Supersymmetric fermions on a graph of six sites and nine bonds

Spinless fermions may not occupy both ends of a bond, and the bonds are 1–2, 2–3, 2–4, 2–5, 2–6, 3–6, 4–5, 4–6, 5–6. Pᵢ projects on the states with all neighbours of i empty, and H = Σᵢ λᵢ²Pᵢ + Σ λᵢλⱼ(Pᵢc†ᵢcⱼPⱼ + h.c.), the second sum over bonds. Find the lowest eigenvalue E₀, and the particle numbers N at which it occurs, for
  (a) λ = (1, 2, 3, 3, 3, 2)
  (b) λ = (1, 3, 3, 3, 3, 1)
  (c) λ = (1, 2, 2, 1, 1, 3)
  (d) λ = (2, 1, 1, 2, 2, 1)

(a) Q = Σ λᵢcᵢPᵢ has Q² = 0 and QQ† + Q†Q = H. So H ≥ 0, and Q pairs every state of positive energy with one of the other parity. Counting configurations by N gives Witten's index 1 − 6 + 6 − 2 = −1, so E₀ = 0. With kets listing the occupied sites, created in ascending order, Q|i⟩ = λᵢ|∅⟩ and
  Q|13⟩ = −3|1⟩ + |3⟩; Q|14⟩ = −3|1⟩ + |4⟩; Q|15⟩ = −3|1⟩ + |5⟩; Q|16⟩ = −2|1⟩ + |6⟩; Q|34⟩ = −3|3⟩ + 3|4⟩; Q|35⟩ = −3|3⟩ + 3|5⟩
  Q|134⟩ = 3|13⟩ − 3|14⟩ + |34⟩; Q|135⟩ = 3|13⟩ − 3|15⟩ + |35⟩
On N = 1 to 3, Q has the ranks 1, 4, 2, whatever the λ, as rescaling each ket by the product of its λᵢ shows. A sector has as many zero-energy states as configurations, minus the ranks of Q into it and out of it. At N = 1 the number of zero-energy states is 6 − 1 − 4 = 1, namely |1⟩ − 16|2⟩ + 3|3⟩ + 3|4⟩ + 3|5⟩ + 2|6⟩. On that state Q gives the coefficients 1 − 32 + 9 + 9 + 9 + 4 on |∅⟩, and Q† gives −3 + 3 on |13⟩, −3 + 3 on |14⟩, −3 + 3 on |15⟩, −2 + 2 on |16⟩, −9 + 9 on |34⟩, −9 + 9 on |35⟩. All these sums vanish. So E₀ = 0, and it occurs only at N = 1.

(b) Now
  Q|13⟩ = −3|1⟩ + |3⟩; Q|14⟩ = −3|1⟩ + |4⟩; Q|15⟩ = −3|1⟩ + |5⟩; Q|16⟩ = −|1⟩ + |6⟩; Q|34⟩ = −3|3⟩ + 3|4⟩; Q|35⟩ = −3|3⟩ + 3|5⟩
  Q|134⟩ = 3|13⟩ − 3|14⟩ + |34⟩; Q|135⟩ = 3|13⟩ − 3|15⟩ + |35⟩
On N = 1 to 3, Q has the ranks 1, 4, 2. At N = 1 the number of zero-energy states is 6 − 1 − 4 = 1, namely 3|1⟩ − 29|2⟩ + 9|3⟩ + 9|4⟩ + 9|5⟩ + 3|6⟩. On that state Q gives the coefficients 3 − 87 + 27 + 27 + 27 + 3 on |∅⟩, and Q† gives −9 + 9 on |13⟩, −9 + 9 on |14⟩, −9 + 9 on |15⟩, −3 + 3 on |16⟩, −27 + 27 on |34⟩, −27 + 27 on |35⟩. All these sums vanish. So E₀ = 0, and it occurs only at N = 1.

(c) Now
  Q|13⟩ = −2|1⟩ + |3⟩; Q|14⟩ = −|1⟩ + |4⟩; Q|15⟩ = −|1⟩ + |5⟩; Q|16⟩ = −3|1⟩ + |6⟩; Q|34⟩ = −|3⟩ + 2|4⟩; Q|35⟩ = −|3⟩ + 2|5⟩
  Q|134⟩ = |13⟩ − 2|14⟩ + |34⟩; Q|135⟩ = |13⟩ − 2|15⟩ + |35⟩
On N = 1 to 3, Q has the ranks 1, 4, 2. At N = 1 the number of zero-energy states is 6 − 1 − 4 = 1, namely |1⟩ − 8|2⟩ + 2|3⟩ + |4⟩ + |5⟩ + 3|6⟩. On that state Q gives the coefficients 1 − 16 + 4 + 1 + 1 + 9 on |∅⟩, and Q† gives −2 + 2 on |13⟩, −1 + 1 on |14⟩, −1 + 1 on |15⟩, −3 + 3 on |16⟩, −2 + 2 on |34⟩, −2 + 2 on |35⟩. All these sums vanish. So E₀ = 0, and it occurs only at N = 1.

(d) Now
  Q|13⟩ = −|1⟩ + 2|3⟩; Q|14⟩ = −2|1⟩ + 2|4⟩; Q|15⟩ = −2|1⟩ + 2|5⟩; Q|16⟩ = −|1⟩ + 2|6⟩; Q|34⟩ = −2|3⟩ + |4⟩; Q|35⟩ = −2|3⟩ + |5⟩
  Q|134⟩ = 2|13⟩ − |14⟩ + 2|34⟩; Q|135⟩ = 2|13⟩ − |15⟩ + 2|35⟩
On N = 1 to 3, Q has the ranks 1, 4, 2. At N = 1 the number of zero-energy states is 6 − 1 − 4 = 1, namely 2|1⟩ − 14|2⟩ + |3⟩ + 2|4⟩ + 2|5⟩ + |6⟩. On that state Q gives the coefficients 4 − 14 + 1 + 4 + 4 + 1 on |∅⟩, and Q† gives −2 + 2 on |13⟩, −4 + 4 on |14⟩, −4 + 4 on |15⟩, −2 + 2 on |16⟩, −2 + 2 on |34⟩, −2 + 2 on |35⟩. All these sums vanish. So E₀ = 0, and it occurs only at N = 1.